Josephson array at offset charge 1/4 on the trellis lattice: moment bootstrap

On the infinite trellis lattice (the 3.3.3.4.4 tiling, of ladders joined by zigzag bonds), each site has a phase θ and an integer charge n = −i∂/∂θ. A site has 2 leg bonds, 1 rung bond and 2 zigzag bonds. With ν = n − 1/4 and θ_ij = θ_i − θ_j,
H = ½ Σ ν_i² − (1/8) Σ_leg cos θ_ij − (1/8) Σ_rung cos θ_ij − (1/16) Σ_zigzag cos θ_ij.
Bound the ground-state energy per site, e.

Bounds and proved ranges are rounded outwards (lower ends down, upper ends up). Gaps come from the rounded bounds.

A first lower bound is an uncertainty relation. Let C + iS = (1/8) Σ_leg exp i(θ − θ_j) + (1/8) exp i(θ − θ_rung) + (1/16) Σ_zigzag exp i(θ − θ_j) around a site, so that C² + S² ≤ 1/4. For A = ν − i(3/4)S, A†A ≥ 0 reads ν² ≥ ¾C − (9/16)S². A site's energy is at least ½ν² − ½C ≥ (9/32)C² − (1/8)C − 9/128, so e ≥ −97/1152. Using instead ν² ≥ 1/16 and C ≤ 1/2 gives −7/32.

Trial states give the upper bounds 0.0239 from a mean-field product with ⟨n⟩ = 0.11 and |⟨exp iθ⟩| = 0.46; 0.0192 from a product of clusters of 4 sites. A pair gas starts from n = 0 everywhere, with energy 0.03125. Exciting a bond to the normalized first-order correction to its two sites costs Δ = 1, with matrix element τ = 0.08839, 0.08839 and 0.04419 on leg, rung and zigzag bonds. Let ψ be the square root of a distribution that excites disjoint bonds with weight y² each, y = 0.085, 0.085 and 0.042. As ψ ≥ 0 and no off-diagonal element of H is positive, other hops can be dropped, and a bond that is excited with probability w adds at most w(Δ − 2τ/y). The monomer–dimer recursion gives w ≥ 0.006928, 0.006928 and 0.001682. With 1, 1/2 and 1 bonds per site that adds at most −0.01307, so e ≤ 0.0182.

The bootstrap works with the moments of a large periodic lattice's ground state, which stays a ground state when averaged over the space group, complex conjugation and the global phase. Let 1 be a neighbour of site 0 across a leg bond, 2 be a neighbour across a rung bond and 3 be a neighbour across a zigzag bond, with a prime for another such neighbour, and average over the choices. Products are Weyl-ordered. Then
e = ½⟨ν²⟩ − (1/8)⟨cos(θ₀ − θ₁)⟩ − (1/16)⟨cos(θ₀ − θ₂)⟩ − (1/16)⟨cos(θ₀ − θ₃)⟩.
Minimizing this under constraints that the ground state obeys gives a lower bound. For any operators O, the matrix ⟨O†O′⟩ is positive (positivity), and ⟨[H, O]⟩ = 0 (stationarity). As no O can lower the energy, the matrix G(O, O′) = ½⟨O†[H, O′] + O′†[H, O]⟩ is positive too (stability). For example,
⟨[H, ν₀ exp i(θ₀ − θ₁)]⟩ = −1/16 − (1/16)⟨cos(θ₁ − θ₁′)⟩ − (1/16)⟨cos(θ₁ − θ₂)⟩ − (1/16)⟨cos(θ₁ − θ₃)⟩ − ⟨ν₀ν₁ cos(θ₀ − θ₁)⟩ + ⟨ν₀² cos(θ₀ − θ₁)⟩ + (1/16)⟨cos(2θ₀ − 2θ₁)⟩ + (1/16)⟨cos(2θ₀ − θ₁ − θ₁′)⟩ + (1/16)⟨cos(2θ₀ − θ₁ − θ₂)⟩ + (1/16)⟨cos(2θ₀ − θ₁ − θ₃)⟩ = 0
⟨[H, ν₀ exp i(θ₀ − θ₂)]⟩ = −1/16 − (1/8)⟨cos(θ₁ − θ₂)⟩ − (1/16)⟨cos(θ₂ − θ₃)⟩ − ⟨ν₀ν₂ cos(θ₀ − θ₂)⟩ + ⟨ν₀² cos(θ₀ − θ₂)⟩ + (1/16)⟨cos(2θ₀ − 2θ₂)⟩ + (1/8)⟨cos(2θ₀ − θ₁ − θ₂)⟩ + (1/16)⟨cos(2θ₀ − θ₂ − θ₃)⟩ = 0
G(exp(iθ), exp(iθ)) = 1/2 + ⟨ν⟩
G(exp(−iθ), exp(−iθ)) = 1/2 − ⟨ν⟩
G(exp i(θ₀ − θ₁), exp i(θ₀ − θ₁)) = 1

The first rung is positivity for the operators 1, ν₀, and ν_j and exp ±iθ_0j for the 5 neighbours j of site 0. Later rungs add stationarity and stability, which grow with the moments in use, and these groups of operators (not counting any that the first rung has):
phases (16 operators): exp iθ within two steps
far (44 operators): ν and exp iθ_ij on bonds with an end within one step
two-step (40 operators): exp iθ_ik for two-step paths ijk that contain site 0
doubles (70 operators): exp 2iθ_ij on bonds at site 0, and exp ±i(θ_ji + θ_jk) for paths ijk that contain site 0
kicks (64 operators): exp iθ_i times 1, ν_i, ν_j or exp iθ_ij, and adjoints, on the same bonds
currents (20 operators): ν_i exp ±iθ_ij there
integers: ⟨O†N(N − 1)O′⟩ is positive for phase factors O, as N = n₀ or n₀ + n_j is a whole number
Each dual certificate is checked in interval arithmetic. Its residual is controlled by a priori bounds from ⟨ν²⟩ ≤ 0.57, which holds because e is at most the energy of n = 0.

Each row keeps the earlier constraints. Where there was a choice, the first column shows the gap that each candidate would leave, and the best was taken. Gaps to 0.0182 are relative to the best trial state's gain over the state n = 0, which is 1/32 − 0.0182 ≈ 0.0131.
gap if added | added | moments | largest matrix | e ≥ | gap | seconds (other candidates excluded)
– | first rung | 37 | 17 | −0.0560 | 566% | 0.01
phases 566%, far 537%, two-step 469%, doubles 414%, kicks 351%, currents 353%, integers 453%, stationarity 566%, stability 566% | kicks | 152 | 32 | −0.0278 | 351% | 0.06
phases 350%, far 350%, two-step 346%, doubles 351%, currents 350%, integers 181%, stationarity 340%, stability 351% | integers | 289 | 32 | −0.0055 | 181% | 0.1
phases 181%, far 180%, two-step 175%, doubles 179%, currents 171%, stationarity 171%, stability 181% | currents | 295 | 37 | −0.0042 | 171% | 0.2
phases 170%, far 153%, two-step 133%, doubles 155%, stationarity 160%, stability 171% | two-step | 1241 | 77 | 0.0008 | 133% | 2
phases 133%, far 129%, doubles 123%, stationarity 126%, stability 133% | doubles | 2146 | 147 | 0.0021 | 123% | 6
phases 123%, far 118%, stationarity 108%, stability 123% | stationarity | 2146 | 147 | 0.0040 | 108% | 8
phases 108%, far 102%, stability 108% | far | 2780 | 185 | 0.0048 | 102% | 15
phases 102%, stability 102% | phases | 2780 | 185 | 0.0048 | 102% | 12
– | stability | 3395 | 185 | 0.0048 | 102% | 18
The last rung has 134 stationarity equations. Its gap is 286% without integers, 151% without currents, 123% without two-step, 121% without doubles, 118% without stationarity, 108% without far and still 102% without any one of kicks, phases or stability.

Some optimal moments of the first and last rungs follow. They are uncertified, and quantities at an optimum use their unrounded values. Extremizing a moment on the last rung, with the energy held below the best trial state's, proves a range for it. A dash marks a first-rung moment that isn't in e, or a range that wasn't calculated.
moment | first rung | last rung | proved range
⟨ν⟩ | – | −0.15 | −0.27 to 0.05
⟨ν²⟩ | 0.09 | 0.16 | 0.08 to 0.26
⟨cos(θ₀ − θ₁)⟩ | 0.41 | 0.32 | 0.09 to 0.46
⟨cos(θ₀ − θ₂)⟩ | 0.418 | 0.315 | –
⟨cos(θ₀ − θ₃)⟩ | 0.368 | 0.282 | –
⟨ν₀ν₁⟩ | – | −0.003 | –
⟨cos(2θ₀ − 2θ₁)⟩ | – | 0.010 | –
The bounds leave open whether the mean charge ⟨n⟩ = ⟨ν⟩ + 1/4 is exactly 0. In all, 0.0048 ≤ e ≤ 0.0182.

With kicks, integers, currents, two-step and doubles added, at other Josephson couplings:
factor | e ≥ | trial state's e | ⟨ν⟩
1/4 | 0.030365 | 0.030399 | −0.25011 to −0.24955
1/2 | 0.02732 | 0.02788 | −0.252 to −0.236
2 | −0.110 | −0.077 | −0.27 to 0.23
4 | −0.409 | −0.365 | −0.30 to 0.30